A particle in a decomino

· A B C
D E F ·
G H I J

A to J are unit squares. Bound the lowest eigenvalue λ of the continuum −∇² in the lettered region, with ψ = 0 on its walls. Where is the coarse lower bound's slack?

Bounds are rounded outwards (lower ones down, upper ones up). Gaps come from the printed bounds.

Enlarging the region lowers λ, so the enclosing 4×3 box gives λ ≥ π²(1/16 + 1/9) ≥ 1.713. Rounding it into a disc of the same area 10 also lowers it (Faber–Krahn), so λ ≥ 2.4048²π/10 ≥ 1.816. Along a wall-to-wall chord of length ℓ, the kinetic energy is at least π²/ℓ² per unit probability. Summed over the axis-parallel chords through a point, 1/ℓ² is 1/16 + 1/9 = 25/144 in H and I; 1/9 + 1/9 = 2/9 in A, B, E and F; 1/16 + 1/4 = 5/16 in G; 1/9 + 1/4 = 13/36 in D; 1/16 + 1 = 17/16 in J; 1/9 + 1 = 10/9 in C. So λ ≥ 25π²/144 ≥ 1.713.

The inscribed 2×3 rectangle ABEFHI gives λ ≤ 13π²/36 ≤ 3.565. A better trial state mixes the normalized ground states of two rectangles, each extended by zero: u₁ on ABEFHI (2×3, level 3.565) and u₂ on DEFGHI (3×2, level 3.565). Where they overlap, (∫uᵢuⱼ, ∫∇uᵢ·∇uⱼ) is (0.656, 1.44) for u₁u₂. These are rounded to the safe side, and ψ = u₁ + u₂ has ∫ψ² ≥ 3.312 and ∫|∇ψ|² ≤ 10.01, so λ ≤ 3.023.

Hersch's method gives each shared edge its own number p, and adds p∫ψ² over that edge to the energy on one side and −p∫ψ² on the other, which changes nothing in total. Each square then separates into intervals with these Robin coefficients at their ends (∞ at walls), and λ is at least the lowest square's level. The table gives each interval's two coefficients and its ground state, with rounded constants and coordinates measured within the square, and adds up the exact levels, each rounded down.

square | x ends: ground state | y ends: ground state | level ≥
A | (∞, 0.29): sin(1.74x) | (−1.16, ∞): sinh(0.704(1−y)) | 3.014 − 0.496 = 2.518
B | (−0.29, 2.73): sin(0.940(1−x) + 0.33) | (−0.39, ∞): sin(1.27(1−y)) | 0.883 + 1.622 = 2.505
C | (−2.73, ∞): sinh(2.71(1−x)) | (∞, ∞): sin(πy) | −7.321 + 9.869 = 2.548
D | (∞, −1.21): sinh(0.811x) | (0.38, ∞): sin(1.78(1−y)) | −0.658 + 3.171 = 2.513
E | (1.21, 0.28): cos(1.09x − 0.84) | (0.43, 1.16): cos(1.15y − 0.36) | 1.186 + 1.319 = 2.505
F | (−0.28, ∞): sin(1.37(1−x)) | (0.28, 0.39): cos(0.795y − 0.34) | 1.874 + 0.631 = 2.505
G | (∞, −0.69): sin(0.935x) | (∞, −0.38): sin(1.28y) | 0.874 + 1.645 = 2.519
H | (0.69, 0.42): cos(1.00x − 0.60) | (∞, −0.43): sin(1.24y) | 1.001 + 1.527 = 2.528
I | (−0.42, 2.73): sin(0.803(1−x) + 0.29) | (∞, −0.28): sin(1.37y) | 0.644 + 1.874 = 2.518
J | (−2.73, ∞): sinh(2.71(1−x)) | (∞, ∞): sin(πy) | −7.321 + 9.869 = 2.548

Hence λ ≥ 2.505, set by B, E and F. Subdividing tightens this. Each row below uses the optimal p on its grid for the lower bound, and Rayleigh–Ritz with piecewise biquadratic functions for the upper one. Graded parts grow as 1:3:5:… from both ends.

parts per side | numbers p | functions | lower | upper | gap/upper | time
1 | 12 | 25 | 2.512 | 2.695 | 6.8% | 9 ms
2 equal | 64 | 129 | 2.574 | 2.669 | 3.6% | 20 ms
4 equal | 288 | 577 | 2.616 | 2.661 | 1.7% | 30 ms
8 equal | 1216 | 2433 | 2.637 | 2.658 | 0.79% | 0.1 s
8 graded | 1216 | 2433 | 2.6456 | 2.6557 | 0.38% | 80 ms
16 graded | 4992 | 9985 | 2.6524 | 2.6554 | 0.11% | 0.4 s

The certificate's 2.505 closes 82% of the gap between Faber–Krahn's 1.816 and the upper bound 2.6554.

With undivided squares, the best p makes all 10 levels equal, and their Lagrange multipliers act as probabilities. On the best trial state the 10 inequalities have a total slack of 2.6554 − 2.512 ≈ 0.14. The shares, uncertified, are:

square | multiplier | trial probability | slack
E | 35.8% | 35.5% | 50.0%
F | 17.9% | 18.4% | 4.4%
H | 15.2% | 16.8% | 1.0%
I | 7.5% | 7.9% | 14.0%
A | 6.5% | 6.0% | 7.5%
B | 6.5% | 5.5% | 11.9%
D | 5.8% | 5.5% | 7.3%
G | 4.3% | 4.1% | 0.5%
J | 0.3% | 0.2% | 1.9%
C | 0.2% | 0.1% | 1.5%